Building the Kantorovich potential of five electrons on 7 sites of a square lattice

A finite lattice model has five electrons, at most two per site. The sites are A (1,0), B (2,0), C (3,0), D (1,1), E (2,1), F (1,2), G (0,3):

    A B C
    D E
    F
  G

The softened Coulomb pair energy 500/√(r² + 4) is rounded to w = 224, 204, 177, 167, 144, 134, 121, 107 at squared distances r² = 1, 2, 4, 5, 8, 10, 13, 18. A pair on one site has w = 250. The mean occupations are ρ = A 0.75, B 0.75, C 0.9, D 0.3, E 0.7, F 0.7, G 0.9. A plan is a mixture of configurations (lists of occupied sites) with these means, and V is the least mean repulsion of any plan. No quantum state with these occupations has less.

The pair energies are
    A   B   C   D   E   F   G
A 250 224 177 224 204 177 134
B     250 224 204 224 167 121
C         250 167 204 144 107
D             250 224 224 167
E                 250 204 144
F                     250 204
G                         250

Given any potential u on the sites, call a configuration's repulsion minus its sum of u its net energy. If c is the lowest of the 266 net energies, averaging gives V ≥ c + Σ u_i ρ_i. Start from u = 0. The lowest configuration is ACCGG, so V ≥ c = 177 + 177 + 134 + 134 + 250 + 107 + 107 + 107 + 107 + 250 = 1550.

If every lowest configuration has at most k electrons in a set S, but ρ(S) > k, raising u on S by δ gains δ(ρ(S) − k), until a fuller configuration ties. Each step scans many sets for an S with a large gain. It lists the configurations that are lowest, then one that ties with them soonest and its present net energy.
1. S = ABDEF has ρ = 3.2 but gets 1 from ACCGG. ABCGG has 2 there, at 1599, so δ = 49. Now u = (49, 49, 0, 49, 49, 49, 0), c = 1501, V ≥ 1657.8.
2. S = BDEF has ρ = 2.45 but gets at most 1 from ABCGG, ACCGG. ABCFG has 2 there, at 1679 − 49 − 49 − 49 = 1532, so δ = 31. Now u = (49, 80, 0, 80, 80, 80, 0), c = 1470, V ≥ 1702.75.
3. S = ABCDE has ρ = 3.4 but gets 3 from ABCFG, ABCGG. BCDDG has 4 there, at 1778 − 80 − 80 − 80 = 1538, so δ = 68. Now u = (117, 148, 68, 148, 148, 80, 0), c = 1266, V ≥ 1729.95.
4. S = ABCDEF has ρ = 4.1 but gets at most 4 from ABCFG, ABCGG, BCDDG. ABCFF has 5 there, at 1851 − 117 − 148 − 68 − 80 − 80 = 1358, so δ = 92. Now u = (209, 240, 160, 240, 240, 172, 0), c = 898, V ≥ 1739.15.
5. S = EFG has ρ = 2.3 but gets at most 2 from ABCFF, ABCFG, BCDDG. ACEFG has 3 there, at 1699 − 209 − 160 − 240 − 172 = 918, so δ = 20. Now u = (209, 240, 160, 240, 260, 192, 20), c = 858, V ≥ 1745.15.
6. S = BDE has ρ = 1.75 but gets 1 from ABCFF, ABCFG, ACEFG. BCDEG has 3 there, at 1786 − 240 − 160 − 240 − 260 − 20 = 866, so δ = 8/2 = 4. Now u = (209, 244, 160, 244, 264, 192, 20), c = 854, V ≥ 1748.15.
7. S = ABDEFG has ρ = 4.1 but gets 4 from ABCFF, ABCFG, ACEFG, BCDEG. BBEFG has 5 there, at 1826 − 244 − 244 − 264 − 192 − 20 = 862, so δ = 8. Now u = (217, 252, 160, 252, 272, 200, 28), c = 822, V ≥ 1748.95.
8. S = ABCE has ρ = 3.1 but gets 3 from ABCFF, ABCFG, ACEFG, BBEFG, BCDEG. ACEEG has 4 there, at 1772 − 217 − 160 − 272 − 272 − 28 = 823, so δ = 1. Now u = (218, 253, 161, 252, 273, 200, 28), c = 819, V ≥ 1749.05.
9. S = AD has ρ = 1.05 but gets at most 1 from ABCFF, ABCFG, ACEEG, ACEFG, BBEFG, BCDEG. ACDEG has 2 there, at 1752 − 218 − 161 − 252 − 273 − 28 = 820, so δ = 1. Now u = (219, 253, 161, 253, 273, 200, 28), c = 818, V ≥ 1749.1.
10. S = ABDEFG has ρ = 4.1 but gets 4 from ABCFF, ABCFG, ACDEG, ACEEG, ACEFG, BCDEG. BBEFG has 5 there, at 1826 − 253 − 253 − 273 − 200 − 28 = 819, so δ = 1. Now u = (220, 254, 161, 254, 274, 201, 29), c = 814, V ≥ 1749.2.

The lowest configurations can now be mixed into ρ, and such a plan attains the bound:
probability | configuration | repulsion | sum of u
0.3 | ABCFG | 224 + 177 + 177 + 134 + 224 + 167 + 121 + 144 + 107 + 204 = 1679 | 865
0.15 | ACDEG | 177 + 224 + 204 + 134 + 167 + 204 + 107 + 224 + 167 + 144 = 1752 | 938
0.15 | BCDEG | 224 + 204 + 224 + 121 + 167 + 204 + 107 + 224 + 167 + 144 = 1786 | 972
0.1 | ABCFF | 224 + 177 + 177 + 177 + 224 + 167 + 167 + 144 + 144 + 250 = 1851 | 1037
0.1 | ACEEG | 177 + 204 + 204 + 134 + 204 + 204 + 107 + 250 + 144 + 144 = 1772 | 958
0.1 | ACEFG | 177 + 204 + 177 + 134 + 204 + 144 + 107 + 204 + 144 + 204 = 1699 | 885
0.1 | BBEFG | 250 + 224 + 167 + 121 + 224 + 167 + 121 + 204 + 144 + 204 = 1826 | 1012
Hence V = 0.3·1679 + 0.15·1752 + 0.15·1786 + 0.1·1851 + 0.1·1772 + 0.1·1699 + 0.1·1826 = 1749.2, which is 607.45 below the mean field, ½Σ_ij w_ij ρ_i ρ_j ≈ 2356.65. Relative to that 607.45, the gap was 33% initially, 7.6% after step 2, 0.67% after step 5, 0.025% after step 8 and 0.016% after step 9.